Free energy of the spin-½ XY antiferromagnet on the diamond lattice with two types of bond at T = 3

The infinite diamond lattice has sites A and B in each cell (x,y,z). With a bare letter meaning cell 0, the bonds of type 1 are the translates of A–B and A–B(−1,0,0); those of type 2 are the translates of A–B(0,−1,0) and A–B(0,0,−1). Each site has Pauli matrices X, Y, Z, and H is the sum of XᵢXⱼ + YᵢYⱼ over bonds of type 1 and (1/2) XᵢXⱼ + (1/2) YᵢYⱼ over bonds of type 2. Bound f = −T ln tr e^(−H/T) per site.

Bounds are rounded outwards (lower ones down, upper ones up). Gaps and their scale Δ come from the printed numbers, and Δ is rounded up.

Cover the lattice with copies of a tile of N sites. The product of their Gibbs states gives Nf ≤ −T ln tr e^(−H_tile/T) + ⟨cut bonds⟩ (Gibbs–Bogoliubov).

The tile 1 = A, 2 = B has these levels, with Sᶻ = ΣZᵢ/2.
Sᶻ = 0: on ↑↓, ↓↑, [0, 2; 2, 0] gives −2, 2
Sᶻ = ±1: 0
The trace is e^(2/3) + 2 + e^(−2/3) ≈ 4.4612, and the cut bonds average zero, so f ≤ −2.2431.

The tile 1 = B(−1,0,0), 2 = A, 3 = B, 4 = A(1,0,0), repeated by (2,0,0), (0,1,0) and (0,0,1), has these levels.
Sᶻ = 0: on ↑↑↓↓, ↑↓↑↓, ↑↓↓↑, ↓↑↑↓, ↓↑↓↑, ↓↓↑↑, [0, 2, 0, 0, 0, 0; 2, 0, 2, 2, 0, 0; 0, 2, 0, 0, 2, 0; 0, 2, 0, 0, 2, 0; 0, 0, 2, 2, 0, 2; 0, 0, 0, 0, 2, 0] gives −2√5, −2, 0 (×2), 2, 2√5
Sᶻ = ±1: on ↑↑↑↓, ↑↑↓↑, ↑↓↑↑, ↓↑↑↑, [0, 2, 0, 0; 2, 0, 2, 0; 0, 2, 0, 2; 0, 0, 2, 0] gives −1 − √5, 1 − √5, −1 + √5, 1 + √5
Sᶻ = ±2: 0
The trace is e^(1.49) + 2e^(1.08) + e^(2/3) + 2e^(0.41) + 4 + … ≈ 22.03, so f ≤ −2.3193.

These are the bounds from the tiles found to keep the most squared coupling, with times that leave out that search.
N | bonds kept | f ≤ | time
2 | 1 of 4 | −2.2431 | <0.01 s
4 | 3 of 8 | −2.3193 | <0.01 s
6 | 5 of 12 | −2.3448 | <0.01 s
8 | 7 of 16 | −2.3576 | 0.01 s
10 | 9 of 20 | −2.3652 | 0.06 s
12 | 11 of 24 | −2.3703 | 0.9 s

Now order the sites by z, then y, then x, then letter. Give each a shield, a few earlier sites, and let h be its bonds to earlier sites. By strong subadditivity, f is at least the mean over sites of ⟨h⟩ − T[S(site and shield) − S(shield)]. Each term alone is at least −T ln λmax(R), where R is e^(−h/T) traced over the site.
A has the earlier neighbours B(−1,0,0), B(0,−1,0), B(0,0,−1), and R has eigenvalues 2.073 (×2), 2.231 (×2), 2.352 (×2), 2.754 (×2). Its shield then grows by B(1,−1,0), B(1,0,−1).
B has the earlier neighbour A, and R = 2.231. Its shield then grows by B(1,−1,0), B(1,0,−1), B(0,1,−1), B(−1,0,0).
So −(3/2) ln(2.754 × 2.231) gives f ≥ −2.73. The Markov entropy decomposition instead minimizes that mean over density matrices that agree wherever their images under H's symmetries overlap, with shields grown to k sites. Its gap to the best tiling's f ≤ −2.3703 is given relative to Δ = 0.413, the most that the best lower bound lets f lie below −T ln 2.
k | unknown averages | f ≥ | gap/Δ | time
1 | 16 | −2.6388 | 65% | 0.09 s
2 | 18 | −2.5510 | 44% | 0.09 s
3 | 26 | −2.5432 | 42% | 0.1 s
4 | 124 | −2.4993 | 31% | 0.4 s
5 | 393 | −2.4919 | 29% | 2 s

These are some uncertified averages in the density matrices that attain those bounds, with a dash where none of them holds the sites.
average | k = 1 | k = 2 | k = 5
⟨XX⟩ on A, B | −0.361 | −0.339 | −0.319
⟨XX⟩ on A, B(0,−1,0) | −0.339 | −0.268 | −0.184
⟨XX⟩ on B(−1,0,0), B(0,−1,0) | 0.554 | 0.229 | 0.094
⟨XX⟩ on B(0,−1,0), B(0,0,−1) | 0.580 | 0.587 | 0.123
⟨XX⟩ on A, B(1,−1,0) | – | −0.474 | −0.128

With translations as the only lattice symmetry, k = 4 gives −2.5022. For comparison, the high-temperature series −T ln 2 − (5/4)T⁻¹ + (83/96)T⁻³ is no bound. It is set beside the bounds on f here.
T | k = 4 ≥ | tiles ≤ | series
12 | −8.422 | −8.393 | −8.421
6 | −4.368 | −4.309 | −4.363
3 | −2.500 | −2.370 | −2.464
3/2 | −1.869 | −1.556 | −1.617
3/4 | −1.845 | −1.296 | −0.137